Ground-state bootstrap of three coupled Kerr oscillators with one-photon driving

Bosonic modes a, b and c have, with no cut-off on the number of quanta,
  H = a†²a² − 2(a† + a) + 2b†²b² + 2b†b + (b† + b) + 2c†²c² − c†c − 0.25a†b†ab − 2a†c†ac.
Bound its lowest eigenvalue E₀ on both sides.

Bounds, including derived ones, are rounded outwards (lower ones down, upper ones up). Widths, growth factors and percentages come from the printed numbers.

H conserves c†c. Means are taken in a ground state, averaged over all phase rotations that fix H and complex conjugation, so they are real. The equations of motion are
  [a, H] = 2a†a² − 0.25b†ab − 2c†ac − 2
  [b, H] = −0.25a†ab + 4b†b² + 2b + 1
  [c, H] = −2a†ac + 4c†c² − c
Stationarity, ⟨[O, H]⟩ = 0, gives
  O = a: 2⟨a†a²⟩ − 0.25⟨b†ab⟩ − 2⟨c†ac⟩ − 2 = 0
  O = b: −0.25⟨a†ab⟩ + 4⟨b†b²⟩ + 2⟨b⟩ + 1 = 0
  O = a²: 4⟨a†a³⟩ − 0.5⟨b†a²b⟩ − 4⟨c†a²c⟩ + 2⟨a²⟩ − 4⟨a⟩ = 0
  O = a†b: −2.25⟨a†b†a²⟩ + 4.25⟨b†²ab⟩ + 2⟨b†c†ac⟩ + 2⟨b†a⟩ + ⟨a⟩ + 2⟨b⟩ = 0
  O = ab: 1.75⟨a†a²b⟩ + 3.75⟨b†ab²⟩ − 2⟨c†abc⟩ + 1.75⟨ab⟩ + ⟨a⟩ − 2⟨b⟩ = 0
No operator lowers the ground energy, so ⟨O†[H, O]⟩ ≥ 0:
  O = a: −2⟨a†²a²⟩ + 0.25⟨a†b†ab⟩ + 2⟨a†c†ac⟩ + 2⟨a⟩ ≥ 0
  O = a†: 2⟨a†²a²⟩ − 0.25⟨a†b†ab⟩ − 2⟨a†c†ac⟩ + 4⟨a†a⟩ − 0.25⟨b†b⟩ − 2⟨c†c⟩ − 2⟨a⟩ ≥ 0
  O = b: 0.25⟨a†b†ab⟩ − 4⟨b†²b²⟩ − 2⟨b†b⟩ − ⟨b⟩ ≥ 0
  O = b†: −0.25⟨a†b†ab⟩ + 4⟨b†²b²⟩ − 0.25⟨a†a⟩ + 10⟨b†b⟩ + ⟨b⟩ + 2 ≥ 0
  O = a†a: 2⟨a⟩ ≥ 0
  O = a†b: 2.25⟨a†²b†a²b⟩ − 4.25⟨a†b†²ab²⟩ − 2⟨a†b†c†abc⟩ + 2.5⟨a†b†ab⟩ − 4.25⟨b†²b²⟩ − 2⟨b†c†bc⟩ − ⟨a†ab⟩ − 2⟨b†ab⟩ − 2⟨b†b⟩ − ⟨b⟩ ≥ 0

With squares only, the optimum has ⟨(c†c − 2)(c†c − 3)⟩ = −0.25, which no whole number of quanta allows. Imposing the sign of such products, near the mean numbers that diagonalization gives for the Kerr modes and their total, closes 83% of its distance from the best upper bound found below.

By themselves, squares O†O with O above degree 2 add nothing, since their leading terms can't cancel. They count in the rows that impose both ⟨O†O⟩ ≥ 0 and ⟨O†[H, O]⟩ ≥ 0, which do not use the products. The table has the least and greatest ⟨H⟩ that the constraints allow, for all O up to a degree, from exactly checked semidefinite duals. The width between them is relative to 4.89, the best upper bound's gain over the best coherent state, whose energy is about −5.297.

constraints | free moments | lower | upper | width | seconds
squares only | 47 | −10.450 | none | — | 0.1
squares and such products | 47 | −10.233 | none | — | 0.1
both, degree 2 | 74 | −10.45 | −3.59 | 1.4 | 0.4
both, degree 3 | 214 | −10.45 | −9.69 | 0.16 | 8

A trial state with 18 oscillator states a mode gives E₀ ≤ −10.19. With constraints left out at degree 3, each bound's distance from the opposite end of the best interval, [−10.233, −10.19], grows by the factor in brackets:

restriction | lower | upper
O above degree 2 only annihilates | −10.45 (×1.0) | −3.59 (×12)
O above degree 2 has at most one creation operator | −10.45 (×1.0) | −5.07 (×9.5)
no O above degree 2 mixes modes | −10.45 (×1.0) | −3.59 (×12)
⟨O†[H, O]⟩ ≥ 0 only to degree 2, stationarity kept | −10.45 (×1.0) | −5.19 (×9.3)
⟨O†O⟩ only to degree 2 | −10.45 (×1.0) | −9.48 (×1.4)

With ⟨H⟩ at most the trial state's energy, the constraints bound other means, beside uncertified values.

mean of | certified at degree 3 | an optimum with squares only
a†a | [3.01, 3.95] | 3.47
b†b | [0.305, 0.361] | 0.33
c†c | [1.99, 2.98] | 2.49
a†²a² | [6.9, 12.6] | 9.49
a† + a | [3.21, 3.67] | 3.45
a†² + a² | [3.9, 5.3] | 4.57
a†b + b†a | [−2.05, −1.67] | −1.86
a†b† + ab | [−2.14, −1.74] | −1.93
a†b†ab | [0.93, 1.45] | 1.17

The best coherent state, rounded to a = 1.4, b = −0.4 and c = −1.1, gives E₀ ≤ −5.290. On the Fock states |2, 0, 2⟩, |3, 0, 2⟩, |3, 1, 2⟩, |4, 0, 2⟩, |4, 1, 2⟩,
  H = [−4, −2√3, 0, 0, 0; −2√3, −4, 1, −4, 0; 0, 1, −2.75, 0, −4; 0, −4, 0, −2, 1; 0, 0, −4, 1, −1],
and the vector (0.68, 1, −0.3, 0.6, −0.22) gives E₀ ≤ −9.0. The ratio ⟨a†²a²⟩/⟨a†a⟩² is in [0.44, 1.40], which doesn't decide between bunching and antibunching.